27 spin-polarized electrons in a three-dimensional parabolic dot

N = 27 spin-polarized electrons have H = Σ½(pᵢ² + rᵢ²) + ΣV(rᵢⱼ) on ℝ³, in oscillator units, with V = 4/r for each of 351 pair distances r. This is Hooke's atom with ω = 1/16 in atomic units. E is the ground-state energy.

Bounds are rounded outwards (lower ones down, upper ones up). Gaps come from the printed numbers.

Filling shells gives 1 × 1.5 + 3 × 2.5 + 6 × 3.5 + 10 × 4.5 + 7 × 5.5 = 113.5 for V = 0, of which 112 is internal. Keeping fractions x of the internal kinetic energy and y of the trap leaves 112√(xy).

Tangent: convexity in r² gives 1/r ≥ 3/(2 × 4.95) − r²/(2 × 4.95³). Over 351 pairs that uses 27 × 4/4.95³ = 0.89045 of the trap, so E ≥ 1.5 + 112√0.10955 + 2106/4.95, at least 464.02.

Pairs: give them 0.4 of the kinetic energy and 0.93 of the trap, as 0.8p²/27 + 0.93r²/54 + 4/r each. Its levels are certified to be at least 1.2717 in odd states. So E ≥ 1.5 + 112√(0.6 × 0.07) + 351 × 1.2717 ≥ 470.81. Giving them everything, as Hall and Post do, yields 468.78.

Onsager: centre a countercharge 27 on the centre of mass, ρ = 0, filling a ball of radius 4.95. Its potential is at least 40.5(1 − ρ²/73.5075)/4.95, and its self-energy is 437.4/4.95. Spreading each electron in a ball of radius 4.95/∛27 costs at most 0.9∛27/4.95. As field energy is positive, ΣV + 0.89045 × ½Σρᵢ² ≥ 4 × (132.545 − 14.727) up to rounding, so E ≥ 1.5 + 112√0.10955 + 471.272, at least 509.84.

From above, average the C(15, 7) determinants of least quanta at internal frequency Ω. By relative quanta q, with 1/r in units of √(Ω/2π):
q | pairs | ⟨1/r⟩ | product
1 | 2073/16 | 4/3 | 172.750
3 | 555/4 | 1 | 138.750
5 | 1113/16 | 5/6 | 57.969
7 | 105/8 | 35/48 | 9.570
The sum is 379.039, so the energy is 1.5 + 56(Ω + 1/Ω) + 604.859√Ω, and Ω = 0.3 gives E ≤ 536.27.

Relative to the shift 536.27 − 113.5, the gaps are 17% for the tangent, 15% for pairs and 6.3% for Onsager, so 509.84 ≤ E ≤ 536.27.

For other N:
N | free | tangent point | tangent bound | radius | Onsager | Ω | upper
13 | 43.5 | 4 | 136.68 | 4 | 144.27 | 0.39 | 155.03
26 | 108 | 4.9 | 435.73 | 4.9 | 477.83 | 0.31 | 503.10
28 | 119 | 5.05 | 493.03 | 5 | 542.65 | 0.3 | 570.17
54 | 281 | 6.15 | 1472.28 | 6.15 | 1663.63 | 0.24 | 1723.12